Quantum Max Cut on a bipartite graph with 13 vertices and 16 edges

On 13 qubits, hᵢⱼ = (1 − SWAPᵢⱼ)/2 projects on a singlet. Bound the top eigenvalue λ of Σ hᵢⱼ over the 16 edges 1–2, 2–3, 2–7, 2–8, 2–11, 2–13, 3–4, 4–5, 5–6, 5–9, 5–10, 5–12, 6–7, 8–9, 10–11, 12–13.

Bounds are rounded outwards (lower ones down, upper ones up). Percentages come from the printed bounds, and the share of λ that the matching achieves is rounded down.

Any state's score bounds λ from below. A maximum cut, {1,3,5,7,8,11,13} | {2,4,6,9,10,12}, takes every edge, and scores 16/2 as a product state. Singlets on the matching 2–13, 3–4, 5–12, 6–7, 8–9, 10–11 leave 1/4 on the other edges, and score 6 + 10/4 = 8.5.

From above, a star of d edges has Σh ≤ (d+1)/2, so the positive parts of 2⟨h⟩ − 1 form a fractional matching. Its dual, yᵢ + yⱼ ≥ 1 with y = 1 on {2,4,6,9,10,12} (0 elsewhere), gives λ ≤ (16 + 6)/2 = 11.

Squares of Hermitian operators are nonnegative, and expand by h² = h and {hᵢⱼ, hᵢₖ} = (hᵢⱼ + hᵢₖ − hⱼₖ)/2. Images are under the 120 symmetries generated by (10 12)(11 13), (8 11)(9 10), (6 9)(7 8) and (3 7)(4 6).
  (7 − 2(h₁,₂ + h₂,₃ + h₂,₇ + h₂,₈ + h₂,₁₁ + h₂,₁₃))² ≤ 49 − 14(h₁,₂ + h₂,₃ + h₂,₇ + h₂,₈ + h₂,₁₁ + h₂,₁₃) (non-edges dropped), weight 6
  (4 − 3h₃,₄ − 2h₄,₅)² = 16 − 12h₃,₄ − 9h₄,₅ − 3h₃,₅, weight 7, 5 images
  (3 − (h₄,₅ + h₅,₆ + h₅,₉ + h₅,₁₀ + h₅,₁₂))² = 9 − 3(h₄,₅ + h₅,₆ + h₅,₉ + h₅,₁₀ + h₅,₁₂) − 0.5(h₄,₆ + h₄,₉ + h₄,₁₀ + h₄,₁₂ + h₆,₉ + h₆,₁₀ + h₆,₁₂ + h₉,₁₀ + h₉,₁₂ + h₁₀,₁₂), weight 7
The weighted sum is ≥ 0, with constant 6×49 + 5×7×16 + 7×9 = 917. Dropping non-edges, each coefficient of −h should reach 84:
  1–2: 6×14 = 84
  2–3, 2–7, 2–8, 2–11, 2–13: 6×14 = 84
  3–4, 6–7, 8–9, 10–11, 12–13: 7×12 = 84
  4–5, 5–6, 5–9, 5–10, 5–12: 7×9 + 7×3 = 84
So λ ≤ 917/84 < 10.9167.

Diagonalization certifies 10.1970 ≤ λ ≤ 10.1971. Measured from the lower end, the stars are 7.9% off and these squares 7.1%. At level k of a hierarchy, a semidefinite program finds the best sum of squares of degree-k polynomials in Paulis or swaps:
  Pauli level 1 (13 moments): λ ≤ 16.0001, 57% off
  swap level 1 (101 moments): λ ≤ 10.3091, 1.1% off
  Pauli level 2 (101 moments, 0.1 s): λ ≤ 10.2480, 0.50% off
  swap level 1 plus products of two edges (200 moments, 0.2 s): λ ≤ 10.1991, 0.021% off

Uncertified ⟨h⟩ at swap level 1 (in brackets, the top eigenstate), for one edge of each symmetry class: 0.60 (0.61) on 1–2, 0.53 (0.53) on 2–3, 0.85 (0.84) on 3–4, 0.56 (0.55) on 4–5.

Total spin 13/2 scores 0. For each lower total spin S, the top eigenvalue, and its bound from swap level 1 with ⟨hS²⟩ = S(S+1)⟨h⟩ imposed:
  S = 11/2, irrep [12,1], dimension 13 − 1 = 12: x/2 ≈ 3.596, where x² − 9x + 13 = 0; bound 3.597
  S = 9/2, irrep [11,2], dimension 78 − 13 = 65: 6.698; bound 6.738
  S = 7/2, irrep [10,3], dimension 286 − 78 = 208: 7.791; bound 7.948
  S = 5/2, irrep [9,4], dimension 715 − 286 = 429: 8.769; bound 9.050
  S = 3/2, irrep [8,5], dimension 1287 − 715 = 572: 9.605; bound 9.897
  S = 1/2, irrep [7,6], dimension 1716 − 1287 = 429: 10.197; bound 10.304
Only S = 1/2 has a bound reaching λ.

By the printed squares alone, the matching achieves 8.5/10.9167 ≥ 77.8% of λ.